BC₃²²⁺ as a butterfly: a lower bound from the local energy of a combination of Slater functions

An electron moves around these fixed nuclei, with positions (x, y, z) in bohr:
  1: charge 5 at (0, 0.112, −0.05)
  2: charge 6 at (0, −0.088, −0.05)
  3: charge 6 at (0.15, 0.012, 0.04)
  4: charge 6 at (−0.15, 0.012, 0.04)
E is the ground-state energy. In atomic units, without the constant repulsion between the nuclei, H = −∇²/2 + V, where V is the sum over the nuclei of −(charge)/(distance from the nucleus). Write Δ for ∇².
A variational calculation with many Gaussians gives E ≈ −106.4 (computed). The task is to prove a lower bound without a basis set.

Terms that are alike share a coefficient, and are written as sums:
  Σ is over all the nuclei
  Σ_A is over nucleus 1
  Σ_B is over nucleus 2
  Σ_C is over nuclei 3 and 4
  Σ_K is over the pair (1, 2), 0.20 apart
  Σ_L is over the pairs (1, 3) and (1, 4), 0.20 apart
  Σ_M is over the pairs (2, 3) and (2, 4), 0.20 apart
  Σ_T is over the triples (1, 2, 3) and (1, 2, 4)
Inside a sum, a, b and d are the electron's distances from the first, second and third nucleus. So |∇a| = 1 and Δa = 2/a, and c = ∇a·∇b is the cosine of the angle between the directions to the two nuclei. Also r² = x² + y² + z².

For a positive function P, which may have cusps but no kink across a surface, the local energy of φ = P is
  W = Hφ/φ = V − ΔP/(2P).
For any state ψ, integration by parts gives ⟨ψ|H − W|ψ⟩ = ∫|∇ψ − ψ∇φ/φ|²/2 ≥ 0, so E ≥ inf W (Barta's inequality). If P is a linear combination of fixed functions, W ≥ a given bound is one linear constraint on the coefficients for each point, so the best bound comes from linear programs, and needs no integrals. Only a few constraints are active. Adding a multiple of f to P changes W at the rate ((V − W)f − Δf/2)/P. The sum of these rates, weighted by the active constraints' Lagrange multipliers, is the rate at which the best bound starts to change, so it gives the coefficient's sign. The exception is an f that outgrows P far away, as a negative coefficient would then make P negative. Limits are for ε → 0⁺. Where W diverges, the constraint is that its leading coefficient is not negative, and the rates are those of that coefficient. The rates use the printed coefficients. Multipliers and optimized values are only computed. The multipliers add up to 1, apart from those where W diverges, and negligible ones are left out. “Proved” means that P > 0 and W ≥ the bound were verified for all configurations by interval arithmetic on boxes, with 1/r as a coordinate far away, and with each pole bounded through its coefficient. Proved bounds are rounded down, and the gaps and their percentages come from the bounds and E as printed.

Far away, W tends to −k²/2 if P falls off as exp(−kr), so the bound can only approach E if k ≤ √(−2E) ≈ 14.6. Start with equal orbitals on all the nuclei, P = Σ(exp(−13a)). At a nucleus, W has a pole with coefficient 13/P minus the charge. For one nucleus of each kind:
  nucleus 1: P ≈ 1.220, coefficient 5.656
  nucleus 2: P ≈ 1.220, coefficient 4.656
  nucleus 3: P ≈ 1.166, coefficient 5.149
No pole is negative, and E ≥ −157 is proved, which leaves a gap of 51 to the computed E. W is lowest at (0, 0.01, 0.01), 0.11 from nucleus 2, which is constraint (1).

Each new term comes from a scan of simple ones, with exponents and constants sized from the variational calculation. Every candidate in turn is added, with all the coefficients roughly optimized, and is set aside if that fails or makes them very large. One of the rest is picked by how close its bound comes to the computed E, with a penalty for a long formula. The other candidates shown are sampled afterwards, favouring those that gain, but leaving out any that beat it or nearly tie. Pairs of the candidates shown are tried too, though some may be skipped. A pair is kept only if it looks clearly better than those tried that include the term picked and have no tiny coefficient. The search also tries dropping a term that it added earlier. These tries are reported only when they are adopted.

Round 1. About 120 candidates are tried for a term βf, including these:
  f = Σ_T(exp(−4.4a − 4.4b − 4.4d)).
  f = Σ_A(a² exp(−20a)), Δf = Σ_A((6 − 120a + 400a²) exp(−20a)).
  f = Σ_K(exp(−6.5a − 6.5b)), Δf = Σ_K((−13/a − 13/b + 84.5(1 + c)) exp(−6.5a − 6.5b)).
  f = y² exp(−20√(0.02 + r²)), Δf = (2 + 400r²y²/(0.02 + r²) + 20r²y²/((0.02 + r²)√(0.02 + r²)) − 140y²/√(0.02 + r²)) exp(−20√(0.02 + r²)).
  f = y exp(−20√(0.02 + r²)), Δf = (400r²y/(0.02 + r²) + 20r²y/((0.02 + r²)√(0.02 + r²)) − 100y/√(0.02 + r²)) exp(−20√(0.02 + r²)).
  f = Σ_A(exp(−20a)), Δf = Σ_A((400 − 40/a) exp(−20a)).
With all the coefficients optimized again:
  f | rate at (1) | best β | bound
  Σ_T(exp(−4.4a − 4.4b − 4.4d)) | 37 | 7.6 | −117
  Σ_A(a² exp(−20a)) | 0.14 | 130 | −144
  Σ_K(exp(−6.5a − 6.5b)) | 22 | 3.3 | −137
  y² exp(−20√(0.02 + r²)) | −0.078 | −130 | −148
  y exp(−20√(0.02 + r²)) | 0.27 | no gain (meaning under about 1% of what is left to gain)
  Σ_A(exp(−20a)) | −6.3 | −0.46 | −153
Keep Σ_T(exp(−4.4a − 4.4b − 4.4d)), so that P = Σ(exp(−13a)) + β Σ_T(exp(−4.4a − 4.4b − 4.4d)).
With β = 7.6, E ≥ −117.1 is proved, which leaves a gap of 11.
At the optimum, the active constraints are:
  (1) (0, −0.15, 0.01), 0.086 from nucleus 2: multiplier 0.51
  (2) (0.04, −0.03, 0.13), 0.15 from nucleus 3: multiplier 0.49

Round 2. About 120 candidates are tried for a term γf, including these:
  f = Σ_L(exp(−6.5a − 6.5b)), Δf = Σ_L((−13/a − 13/b + 84.5(1 + c)) exp(−6.5a − 6.5b)).
  f = exp(−13√(0.02 + r²)), Δf = (169r²/(0.02 + r²) + 13r²/((0.02 + r²)√(0.02 + r²)) − 39/√(0.02 + r²)) exp(−13√(0.02 + r²)).
  f = Σ_M(exp(−6.5a − 6.5b)), Δf = Σ_M((−13/a − 13/b + 84.5(1 + c)) exp(−6.5a − 6.5b)).
  f = Σ_M((a − b)² exp(−6.5a − 6.5b)), Δf = Σ_M((4(a − b)/a − 13(a − b)²/a − 4(a − b)/b − 13(a − b)²/b + 4(1 − c) + 84.5(1 + c)(a − b)²) exp(−6.5a − 6.5b)).
  f = Σ_C(a exp(−40a)), Δf = Σ_C((2/a − 160 + 1600a) exp(−40a)).
  f = Σ_M(exp(−6.5a − 13b)), Δf = Σ_M((−13/a − 26/b + 211.25 + 169c) exp(−6.5a − 13b)).
With all the coefficients optimized again:
  f | rates at (1), (2) | weighted sum | best γ | bound
  Σ_L(exp(−6.5a − 6.5b)) | −2.1, −0.28 | −1.2 | −0.30 | −116.8
  exp(−13√(0.02 + r²)) | 0.33, 2.0 | 1.1 | 3.6 | −114.4
  Σ_M(exp(−6.5a − 6.5b)) | 3.1, 1.2 | 2.2 | 1.6 | −116.2
  Σ_M((a − b)² exp(−6.5a − 6.5b)) | 0.19, −0.14 | 0.028 | no gain
  Σ_C(a exp(−40a)) | −0.018, −0.10 | −0.058 | −3.5 | −116.9
  Σ_M(exp(−6.5a − 13b)) | −1.3, −1.2 | −1.3 | −0.20 | −116.8
Keep exp(−13√(0.02 + r²)), so that P = Σ(exp(−13a)) + β Σ_T(exp(−4.4a − 4.4b − 4.4d)) + γ exp(−13√(0.02 + r²)).
With γ = 4 and β = 3.6, E ≥ −114.5 is proved, which leaves a gap of 8.1.
At the optimum, the active constraint is:
  (1) (0.11, −0.06, 0.05), 0.083 from nucleus 3: multiplier 1

Round 3. So far k = 13. Try other values in P = Σ(exp(−ka)) + β Σ_T(exp(−ka/3 − kb/3 − kd/3)) + γ exp(−k√(0.02 + r²)), with k/3 rounded up to two digits, optimizing the coefficients for each:
  k = 10: −130.5
  k = 11: −121.1
  k = 12: −117.0
  k = 13: −114.4
  k = 14: −117.0
So k stays at 13.

Round 4. About 120 candidates are tried for a term δf, including these:
  f = Σ_C(a exp(−13a)), Δf = Σ_C((2/a − 52 + 169a) exp(−13a)). It outgrows P far away, so δ ≥ 0.
  f = Σ_K(exp(−10.4a − 2.6b)), Δf = Σ_K((−20.8/a − 5.2/b + 6.76(17 + 8c)) exp(−10.4a − 2.6b)).
  f = Σ_K(a exp(−13b)), Δf = Σ_K((2/a − 26a/b + 169a − 26c) exp(−13b)). It outgrows P far away, so δ ≥ 0.
  f = Σ_M(ab exp(−10a − 10b)), Δf = Σ_M((2a/b + 2b/a − 20a(2 + c) − 20b(2 + c) + 2c + 200ab(1 + c)) exp(−10a − 10b)).
  f = Σ_M(exp(−6.5a − 6.5b)).
  f = Σ_L(a exp(−13b)), Δf = Σ_L((2/a − 26a/b + 169a − 26c) exp(−13b)). It outgrows P far away, so δ ≥ 0.
With all the coefficients optimized again:
  f | rate at (1) | best δ | bound
  Σ_C(a exp(−13a)) | 0.53 | 1.0 | −114.0
  Σ_K(exp(−10.4a − 2.6b)) | −2.0 | −1.0 | −112.5
  Σ_K(a exp(−13b)) | −0.63 | no gain
  Σ_M(ab exp(−10a − 10b)) | 0.028 | 17 | −114.2
  Σ_M(exp(−6.5a − 6.5b)) | 5.9 | 0.076 | −114.0
  Σ_L(a exp(−13b)) | 1.6 | 0.17 | −114.2
Keep Σ_K(exp(−10.4a − 2.6b)), so that P = Σ(exp(−13a)) + β Σ_T(exp(−4.4a − 4.4b − 4.4d)) + γ exp(−13√(0.02 + r²)) + δ Σ_K(exp(−10.4a − 2.6b)).
With δ = −1, γ = 4 and β = 4, E ≥ −112.7 is proved, which leaves a gap of 6.3.
At the optimum, the active constraints are:
  (1) (0.13, −0.08, 0.04), 0.094 from nucleus 3: multiplier 0.76
  (2) (0.03, 0.16, 0.01), 0.082 from nucleus 1: multiplier 0.24

Round 5. About 120 candidates are tried for a term ηf, including these:
  f = Σ_B(a exp(−20a)), Δf = Σ_B((2/a − 80 + 400a) exp(−20a)).
  f = Σ_M(exp(−2.6a − 10.4b)), Δf = Σ_M((−5.2/a − 20.8/b + 6.76(17 + 8c)) exp(−2.6a − 10.4b)).
  f = Σ_K(exp(−10a − 10b)), Δf = Σ_K((−20/a − 20/b + 200 + 200c) exp(−10a − 10b)).
  f = exp(−20√(0.02 + r²)), Δf = (400r²/(0.02 + r²) + 20r²/((0.02 + r²)√(0.02 + r²)) − 60/√(0.02 + r²)) exp(−20√(0.02 + r²)).
  f = y exp(−20√(0.02 + r²)).
  f = Σ_B(a exp(−40a)), Δf = Σ_B((2/a − 160 + 1600a) exp(−40a)).
  f = Σ_M(b exp(−13a)), Δf = Σ_M((2/b − 26b/a + 169b − 26c) exp(−13a)). It outgrows P far away, so η ≥ 0.
With all the coefficients optimized again:
  f | rates at (1), (2) | weighted sum | best η | bound
  Σ_B(a exp(−20a)) | −0.085, −0.11 | −0.091 | no gain
  Σ_M(exp(−2.6a − 10.4b)) | 7.4, −3.9 | 4.7 | 0.078 | −112.3
  Σ_K(exp(−10a − 10b)) | −1.1, −1.2 | −1.1 | −1.3 | −111.8
  exp(−20√(0.02 + r²)) | −0.28, −0.32 | −0.29 | −6.0 | −111.5
  y exp(−20√(0.02 + r²)) | −0.061, 0.11 | −0.020 | no gain
  Σ_B(a exp(−40a)) | −0.078, −0.0038 | −0.060 | −1.6 | −112.5
  Σ_M(b exp(−13a)) | −1.9, −0.55 | −1.6 | no gain
Keep exp(−20√(0.02 + r²)), so that P = Σ(exp(−13a)) + β Σ_T(exp(−4.4a − 4.4b − 4.4d)) + γ exp(−13√(0.02 + r²)) + δ Σ_K(exp(−10.4a − 2.6b)) + η exp(−20√(0.02 + r²)).
With η = −6, δ = −1.1, γ = 5 and β = 4.2, E ≥ −111.6 is proved, which leaves a gap of 5.2.
At the optimum, the active constraints are:
  (1) (0.095, −0.041, 0.059), 0.079 from nucleus 3: multiplier 0.89
  (2) (0, 0.1, −0.1), 0.051 from nucleus 1: multiplier 0.11

Round 6. About 120 candidates are tried for a term ζf, including these:
  f = Σ_M(exp(−6.5a − 13b)).
  f = exp(−20√(0.05 + r²)), Δf = (400r²/(0.05 + r²) + 20r²/((0.05 + r²)√(0.05 + r²)) − 60/√(0.05 + r²)) exp(−20√(0.05 + r²)).
  f = Σ_K(exp(−13a − 6.5b)), Δf = Σ_K((−26/a − 13/b + 211.25 + 169c) exp(−13a − 6.5b)).
  f = Σ_L((b² − a²) exp(−40b)), Δf = Σ_L((80a²/b − 240b − 1600a² + 160ac + 1600b²) exp(−40b)).
  f = y² exp(−20√(0.02 + r²)).
With all the coefficients optimized again:
  f | rates at (1), (2) | weighted sum | best ζ | bound
  Σ_M(exp(−6.5a − 13b)) | 6.1, −2.5 | 5.2 | 0.14 | −110.9
  exp(−20√(0.05 + r²)) | 0.050, −0.077 | 0.036 | 51 | −110.0
  Σ_K(exp(−13a − 6.5b)) | −1.26, 9.54 | −0.072 | no gain
  Σ_L((b² − a²) exp(−40b)) | 0.36, −0.0027 | 0.32 | 2.0 | −110.9
  y² exp(−20√(0.02 + r²)) | −0.0091, 0.0061 | −0.0074 | −9.5 | −111.4
Keep exp(−20√(0.05 + r²)), so that P = Σ(exp(−13a)) + β Σ_T(exp(−4.4a − 4.4b − 4.4d)) + γ exp(−13√(0.02 + r²)) + δ Σ_K(exp(−10.4a − 2.6b)) + η exp(−20√(0.02 + r²)) + ζ exp(−20√(0.05 + r²)).
With ζ = 50, η = −9, δ = −1, γ = 3.3 and β = 3.7, E ≥ −110.1 is proved, which leaves a gap of 3.7.

In all, P = Σ(exp(−13a)) + 3.7 Σ_T(exp(−4.4a − 4.4b − 4.4d)) + 3.3 exp(−13√(0.02 + r²)) − Σ_K(exp(−10.4a − 2.6b)) − 9 exp(−20√(0.02 + r²)) + 50 exp(−20√(0.05 + r²))
gives E ≥ −110.1. The gap is 3.5% of the binding energy, −E.